Three-index conditions on a few orbitals: formaldehyde oxide (H₂COO), (8e, 8o)

The model geometry is planar Cs, with these bond lengths in Å: C–O1 1.26; O1–O2 1.30; C–H1 1.09; C–H2 1.08. Angles: O2–O1–C 121°, H1–C–O1 119°, H2–C–O1 116°. Dihedral: H1–C–O1–O2 0°. H is the Coulomb Hamiltonian of 8 electrons in the 8 natural orbitals of a ¹A′ CASSCF/cc-pVDZ solution, with 8 inner orbitals (7 a′, 1 a″) kept full. This finite model is defined by its integrals in double precision, and its lower bounds say nothing about the continuum.

Orbitals (Cs labels; main atomic weights):
1 (a′): σ(C–H2); H2 1s 38%, C 2p 32%
2 (a′): σ(C–O1); O1 2p 55%, C 2p 29%
3 (a′): σ(O1–O2); O1 2p 49%, O2 2p 38%
4 (a″): π(C–O1); O1 2p 62%, C 2p 36%
5 (a″): π*(C–O1); C 2p 58%, O1 2p 30%
6 (a′): σ*(O1–O2); O2 2p 50%, O1 2p 18%, non-valence 10%
7 (a′): σ*(C–O1); C 2p 27%, C 2s 26%, O1 2p 25%
8 (a′): σ*(C–H2); H2 1s 53%, C 2p 32%

The determinant Φ with occupations |22220000⟩ lies at −188.5591 hartree. E is H's lowest singlet eigenvalue, in millihartree (mEh) from there, and −E will be called the correlation energy. On which orbitals must T1 and T2′ be imposed to mend the DQG lower bound?

Energy bounds are rounded outwards (lower ones down, upper ones up). The gaps and percentages that follow come from the printed numbers.

⟨H⟩ is linear in the one- and two-electron density matrices (the moments), so its minimum under conditions that every state obeys is a lower bound, here certified in interval arithmetic. The minimizing moments are called the optimum. With annihilators a, occupations n = a†a and their total N, ⟨B†B⟩ ≥ 0 for any linear combination B of monomials aa (D), a†a† (Q) or a†a (G). For aaa (T1) or a†aa (T2), the three-electron terms cancel in ⟨B†B + BB†⟩ ≥ 0. T2′ is ⟨B†B + CC†⟩ ≥ 0, where C is of type a†aa and B adds single annihilators to it. The moments are spin-invariant, and obey the sum rules ⟨X(N − 8)⟩ = ⟨XS_z⟩ = 0 for X = 1 or a†a.

Full CI (924 ¹A′ functions) gives a state Ψ with the leading weights |22220000⟩ 0.931, |22202000⟩ 0.024, |22020200⟩ 0.0086, |21211010⟩ 0.0072, |02220002⟩ 0.0048, |22111100⟩ 0.0023 and occupations 1.982, 1.975, 1.969, 1.932, 0.068, 0.031, 0.025, 0.017. Ψ proves E ≤ −139.634 and is numerically exact, so a lower bound's gap to that is its own slack. DQG gives E ≥ −150.83 in 0.4 s, a gap of 11.196 mEh, or 8.0% of the correlation energy.

Restricted to k orbitals, T1 and T2′ are matrices with one row for each operator, or k(2k² − k + 1) spin-adapted rows. The DQG optimum, with (uncertified) occupations 1.979, 1.972, 1.965, 1.923, 0.078, 0.034, 0.028, 0.020, violates them by over 10⁻⁵ on 3 of the 28 pairs, 35 of the 56 triples and 70 of the 70 quadruples of orbitals. An eigenvalue is the least value of a condition's mean square over B with coefficients of norm 1. Each line below adds the conditions on one of the most violated sets to DQG, or on all sets of a size at once, as separate matrices.
orbitals | rows | lowest eigenvalue | E ≥ | DQG gap closed
{1,4} | 14 | −0.00049 | −150.81 | 0.2%
{1,7} | 14 | −0.00036 | −150.83 | 0%
{6,7,8} | 48 | −0.0021 | −150.81 | 0.2%
{3,6,8} | 48 | −0.0020 | −150.78 | 0.4%
{3,6,7} | 48 | −0.0014 | −150.66 | 1.5%
{2,3,6,7} | 116 | −0.0045 | −149.71 | 10%
{3,4,5,6} | 116 | −0.0035 | −150.42 | 3.7%
{3,6,7,8} | 116 | −0.0028 | −150.44 | 3.5%
{2,3,6,8} | 116 | −0.0028 | −150.42 | 3.7%
all pairs | 392 | – | −150.81 | 0.2%
all triples | 2688 | – | −150.20 | 5.6%
all quadruples | 8120 | – | −147.99 | 25%

Now grow the best of those quadruples, 2 [σ(C–O1)], 3 [σ(O1–O2)], 6 [σ*(O1–O2)] and 7 [σ*(C–O1)], by adding each time the orbital that exposes the lowest eigenvalue. The DQG optimum violates T1 on the set. For B = a₆↑a₃↑a₂↑ (braces are anticommutators), {B†, B} = n₂↑n₃↑n₆↑ + (1−n₂↑)(1−n₃↑)(1−n₆↑) = 1 − n₂↑ − n₃↑ − n₆↑ + n₂↑n₃↑ + n₂↑n₆↑ + n₃↑n₆↑ has the mean 0.0005 in Ψ, but −0.0008 in that optimum.
The DQG optimum violates T2′ on the set. Take B₁ = a†₇↓a₆↑a₃↑ and B₂ = a†₃↓a₃↑a₂↑.
rounded mean of | Ψ | DQG
{B₁†, B₁} = n₃↑n₆↑(1−n₇↓) + (1−n₃↑)(1−n₆↑)n₇↓ = n₇↓ + n₃↑n₆↑ − n₃↑n₇↓ − n₆↑n₇↓ | 0.0034 | 0.0026
{B₂†, B₂} = n₂↑n₃↑(1−n₃↓) + (1−n₂↑)(1−n₃↑)n₃↓ | 0.0035 | 0.0016
{B₁†, B₂} = −[n₃↑ + (1−n₃↑)]a†₃↓a†₆↑a₇↓a₂↑ = −a†₃↓a†₆↑a₇↓a₂↑ | −0.0016 | −0.0033
In the last column the cross term's size exceeds the Cauchy–Schwarz limit √(0.0026×0.0016) = 0.0020. For B = B₁ + B₂, ⟨B†B + BB†⟩ = 0.0026 + 0.0016 − 2×0.0033 = −0.0024, against 0.0037 in Ψ. With 116 rows on {2,3,6,7} (0.3 s), E ≥ −149.71: 10% of the DQG gap is closed.

Adding orbital 1, 4, 5 or 8 would expose an eigenvalue of −0.0038, −0.00064, −0.0012 or −0.0028, so 1 [σ(C–H2)] is next. The previous optimum violates T1 on the enlarged set. Take B₁ = a₇↑a₆↑a₁↑ and B₂ = a₇↑a₆↑a₃↑.
rounded mean of | Ψ | optimum
{B₁†, B₁} = n₁↑n₆↑n₇↑ + (1−n₁↑)(1−n₆↑)(1−n₇↑) = 1 − n₁↑ − n₆↑ − n₇↑ + n₁↑n₆↑ + n₁↑n₇↑ + n₆↑n₇↑ | 0.0076 | 0.0057
{B₂†, B₂} = n₃↑n₆↑n₇↑ + (1−n₃↑)(1−n₆↑)(1−n₇↑) | 0.0008 | 0.0001
{B₁†, B₂} = [n₆↑n₇↑ − (1−n₆↑)(1−n₇↑)]a†₁↑a₃↑ = −(1 − n₆↑ − n₇↑)a†₁↑a₃↑ | 0.0013 | 0.0022
In the last column the cross term's size exceeds the Cauchy–Schwarz limit √(0.0057×0.0001) = 0.0008. For B = B₁ − 2B₂, ⟨B†B + BB†⟩ = 0.0057 + 4×0.0001 − 4×0.0022 = −0.0027, against 0.0056 in Ψ.
The previous optimum violates T2′ on the enlarged set. Take B₁ = a†₁↑a₆↑a₂↑ and B₂ = a†₁↑a₆↑a₃↑.
rounded mean of | Ψ | optimum
{B₁†, B₁} = (1−n₁↑)n₂↑n₆↑ + n₁↑(1−n₂↑)(1−n₆↑) = n₁↑ − n₁↑n₂↑ − n₁↑n₆↑ + n₂↑n₆↑ | 0.0092 | 0.0093
{B₂†, B₂} = (1−n₁↑)n₃↑n₆↑ + n₁↑(1−n₃↑)(1−n₆↑) | 0.0034 | 0.0023
{B₁†, B₂} = [(1−n₁↑)n₆↑ − n₁↑(1−n₆↑)]a†₂↑a₃↑ = −(n₁↑ − n₆↑)a†₂↑a₃↑ | 0.0044 | 0.0053
In the last column the cross term's size exceeds the Cauchy–Schwarz limit √(0.0093×0.0023) = 0.0046. For B = B₁ − 2B₂, ⟨B†B + BB†⟩ = 0.0093 + 4×0.0023 − 4×0.0053 = −0.0027, against 0.0052 in Ψ. With 230 rows on {1,2,3,6,7} (0.5 s), E ≥ −149.04: 16% of the DQG gap is closed.

Adding orbital 4, 5 or 8 would expose an eigenvalue of −0.0017, −0.0023 or −0.0048, so 8 [σ*(C–H2)] is next. The previous optimum violates T1 on the enlarged set. Take B₁ = a₇↑a₃↑a₂↑ and B₂ = a₈↑a₃↑a₁↑.
rounded mean of | Ψ | optimum
{B₁†, B₁} = n₂↑n₃↑n₇↑ + (1−n₂↑)(1−n₃↑)(1−n₇↑) = 1 − n₂↑ − n₃↑ − n₇↑ + n₂↑n₃↑ + n₂↑n₇↑ + n₃↑n₇↑ | 0.00214 | 0.00163
{B₂†, B₂} = n₁↑n₃↑n₈↑ + (1−n₁↑)(1−n₃↑)(1−n₈↑) | 0.00145 | 0.00095
{B₁†, B₂} = [n₃↑ + (1−n₃↑)]a†₂↑a†₇↑a₈↑a₁↑ = a†₂↑a†₇↑a₈↑a₁↑ | −0.00121 | −0.00156
In the last column the cross term's size exceeds the Cauchy–Schwarz limit √(0.00163×0.00095) = 0.00124. For B = B₁ + B₂, ⟨B†B + BB†⟩ = 0.00163 + 0.00095 − 2×0.00156 = −0.00054, against 0.00117 in Ψ.
The previous optimum violates T2′ on the enlarged set. Take B₁ = a†₇↓a₈↑a₂↑, B₂ = a†₇↓a₈↑a₁↑ and B₃ = a†₁↓a₂↑a₁↑.
rounded mean of | Ψ | optimum
{B₁†, B₁} = n₂↑(1−n₇↓)n₈↑ + (1−n₂↑)n₇↓(1−n₈↑) = n₇↓ − n₂↑n₇↓ + n₂↑n₈↑ − n₇↓n₈↑ | 0.01042 | 0.00947
{B₂†, B₂} = n₁↑(1−n₇↓)n₈↑ + (1−n₁↑)n₇↓(1−n₈↑) | 0.00220 | 0.00225
{B₃†, B₃} = n₁↑(1−n₁↓)n₂↑ + (1−n₁↑)n₁↓(1−n₂↑) | 0.00129 | 0.00068
{B₁†, B₂} = [(1−n₇↓)n₈↑ − n₇↓(1−n₈↑)]a†₂↑a₁↑ = −(n₇↓ − n₈↑)a†₂↑a₁↑ | −0.00338 | −0.00371
{B₁†, B₃} = −[n₂↑ + (1−n₂↑)]a†₁↓a†₈↑a₇↓a₁↑ = −a†₁↓a†₈↑a₇↓a₁↑ | 0.00033 | −0.00012
{B₂†, B₃} = [n₁↑ + (1−n₁↑)]a†₁↓a†₈↑a₇↓a₂↑ = a†₁↓a†₈↑a₇↓a₂↑ | −0.00043 | −0.00106
For B = B₁ + 2B₂ + 2B₃, the last column gives ⟨B†B + BB†⟩ = 0.00947 + 4×0.00225 + 4×0.00068 − 4×0.00371 − 4×0.00012 − 8×0.00106 = −0.00261, against 0.00874 in Ψ. With 402 rows on {1,2,3,6,7,8} (1.3 s), E ≥ −146.40: 40% of the DQG gap is closed.

Adding orbital 4 or 5 would expose an eigenvalue of −0.0037 or −0.0045, so 5 [π*(C–O1)] is next. With 644 rows on {1,2,3,5,6,7,8} (1.9 s), E ≥ −145.34: 49% of the DQG gap is closed.

Orbital 4 [π(C–O1)] comes last. With 968 rows on {1,2,3,4,5,6,7,8} (4.9 s), E ≥ −140.150: 95% of the DQG gap is closed, and 0.516 mEh (0.37% of the correlation energy) is left.

Leaving one orbital out loses part of the full gain, from DQG to T1 and T2′ on all orbitals:
orbital | occupation in Ψ | E ≥ | share of the full gain lost
1 [σ(C–H2)] | 1.982 | −145.56 | 51%
2 [σ(C–O1)] | 1.975 | −145.96 | 54%
3 [σ(O1–O2)] | 1.969 | −146.48 | 59%
4 [π(C–O1)] | 1.932 | −145.34 | 49%
5 [π*(C–O1)] | 0.068 | −145.31 | 48%
6 [σ*(O1–O2)] | 0.031 | −146.20 | 57%
7 [σ*(C–O1)] | 0.025 | −146.50 | 59%
8 [σ*(C–H2)] | 0.017 | −145.33 | 49%

So 7 of the 8 orbitals, with 67% of the rows, bring 51% of what all 8 gain.